Weighted Anderson clusters for the spin-(3/2, 1) Heisenberg ladder with unequal diagonals

Each cell n ∈ ℤ has spins aₙ and bₙ of lengths 3/2 and 1 (ħ = 1), and

H = Σₙ [−aₙ·aₙ₊₁ − bₙ·bₙ₊₁ + 0.75 aₙ·bₙ + 1.5 aₙ·bₙ₊₁ + 2 bₙ·aₙ₊₁].

Bound the ground-state energy per cell, e, by sharing each coupling among its copies in a finite cluster, equally and then optimally.

Gaps and percentage ranges come from the printed, rounded bounds, and the ranges are rounded outwards (lower ends down, upper ends up).

If the translates of K add up to H, then e is at least K's lowest level. All bounds are verified and rounded outwards. On the consecutive sites a₁, b₁, a₂, b₂ (written a₁…b₂), equal shares give

K = −a₁·a₂ − b₁·b₂ + (3/8) (a₁·b₁ + a₂·b₂) + (3/2) a₁·b₂ + 2 b₁·a₂.

The lowest sectors of K begin at −7.594 for total spin 0 (3 multiplets), −12.149 for 1 (7), −9.924 for 2 (8) and −6.636 for 3 (6). So e ≥ −12.149.

On a₁…a₃, equal shares give

K = −(1/2) (a₁·a₂ + a₂·a₃) − b₁·b₂ + (3/8) (a₁·b₁ + a₂·b₂) + (3/2) a₁·b₂ + b₁·a₂ + b₂·a₃.

The lowest sectors of K begin at −7.276 for total spin ½ (15 multiplets), −9.222 for 3/2 (24), −11.3001 for 5/2 (24) and −9.123 for 7/2 (18). So e ≥ −11.301.

The lowest multiplet has ⟨a₁·a₂⟩ = 2.192 and ⟨a₂·a₃⟩ = 2.173; ⟨a₁·b₁⟩ = −1.76 and ⟨a₂·b₂⟩ = −1.59; ⟨b₁·a₂⟩ = −2.08 and ⟨b₂·a₃⟩ = −1.79. To first order, moving part of a positive coupling to a copy with a higher mean, or of a negative coupling to a copy with a lower mean, raises the level, though the joint optimum need not follow this for every copy. Optimizing and rounding gives

K = −1.65 a₁·a₂ + 0.65 a₂·a₃ − b₁·b₂ − 0.35 a₁·b₁ + 1.1 a₂·b₂ + 1.5 a₁·b₂ + 0.3 b₁·a₂ + 1.7 b₂·a₃.

The lowest sectors of K begin at −10.555 for total spin ½, −11.115 for 3/2, −11.129 for 5/2 and −10.558 for 7/2. So e ≥ −11.129.

Matrix-product states of bond dimension χ give e ≤ −10.204 (χ = 2), −10.586 (χ = 4), −10.685 (χ = 8), −10.700 (χ = 16) and −10.702 (χ = 32 to 48). For 6 of the 9 clusters tried, picked by their results, the table has the lower bound with equal shares, that level's total spin, and the bound with optimized shares. A gap is the distance to −10.702 as a fraction of |e| ≈ 10.702.

cluster | spins | states | equal shares | total spin | gap | optimized | gap | time
a₁…b₂ | 4 | 144 | −12.149 | 1 | 14% | −12.144 | 13% | 0.01 s
a₁…a₃ | 5 | 576 | −11.301 | 5/2 | 5.6% | −11.129 | 4.0% | 0.06 s
b₁…a₄ | 6 | 1728 | −11.304 | 3/2 | 5.6% | −11.124 | 3.9% | 0.1 s
b₁…b₄ | 7 | 5184 | −11.359 | ½ | 6.1% | −11.105 | 3.8% | 0.4 s
a₁…a₄ | 7 | 6912 | −11.030 | 3 | 3.1% | −10.928 | 2.1% | 0.2 s
a₁…b₄ | 8 | 20736 | −11.102 | 2 | 3.7% | −10.917 | 2.0% | 5 s

So −10.917 ≤ e ≤ −10.702. The lower bound comes from the row a₁…b₄, by a separate certificate that is not printed. On b₁…a₄ optimizing gains 0.180. With the rest kept equal, reweighting aₙ·aₙ₊₁ and bₙ·bₙ₊₁ alone recovers 5% of the unrounded gain; aₙ·bₙ alone, 4%; bₙ·aₙ₊₁ alone, 51% (separate gains need not add up).

On a₁…b₄, the rounded shares below, listed from left to right, prove e ≥ −10.927. This cluster's −10.917 in the table above uses the shares before rounding. At the optimum, some state of the lowest level gives all copies of a term one mean. The means are uncertified.

term | copies' means at equal shares | new shares | common mean at the optimum | trial state
aₙ·aₙ₊₁ | 2.19, 2.11, 2.17 | 0.13, 0.31, −1.44 | 2.195 | 2.159
bₙ·bₙ₊₁ | 0.95, 0.92, 0.97 | 0.06, −1.06, 0 | 0.953 | 0.940
aₙ·bₙ | −1.77, −1.61, −1.61, −1.82 | 0.01, 0.76, 0.12, −0.14 | −1.672 | −1.670
aₙ·bₙ₊₁ | −1.87, −1.69, −1.98 | 1.02, 0.33, 0.15 | −1.806 | −1.729
bₙ·aₙ₊₁ | −2.06, −1.85, −2.01 | 0.02, 1.46, 0.52 | −1.903 | −1.878

The classical energy is −9.625, so fluctuations deepen it by 11.1 to 13.5%. Linear spin-wave theory gives −10.6516, above [−10.917, −10.702].

With coupling J on bₙ·aₙ₊₁, the cluster a₁…a₃ has these rounded best shares. The upper bounds use χ ≤ 16.

J | equal-share bound | shares of aₙ·aₙ₊₁ | aₙ·bₙ | bₙ·aₙ₊₁ | e ≥ | e ≤
0.5 | −8.594 | −0.45, −0.55 | −0.15, 0.9 | −0.3, 0.8 | −8.375 | −8.100
1 | −9.448 | −1.4, 0.4 | −0.1, 0.85 | 0, 1 | −9.247 | −8.911
3 | −13.293 | 0.5, −1.5 | 0, 0.75 | 0.5, 2.5 | −13.148 | −12.646
4 | −15.383 | 0.65, −1.65 | 0.25, 0.5 | 0.8, 3.2 | −15.225 | −14.701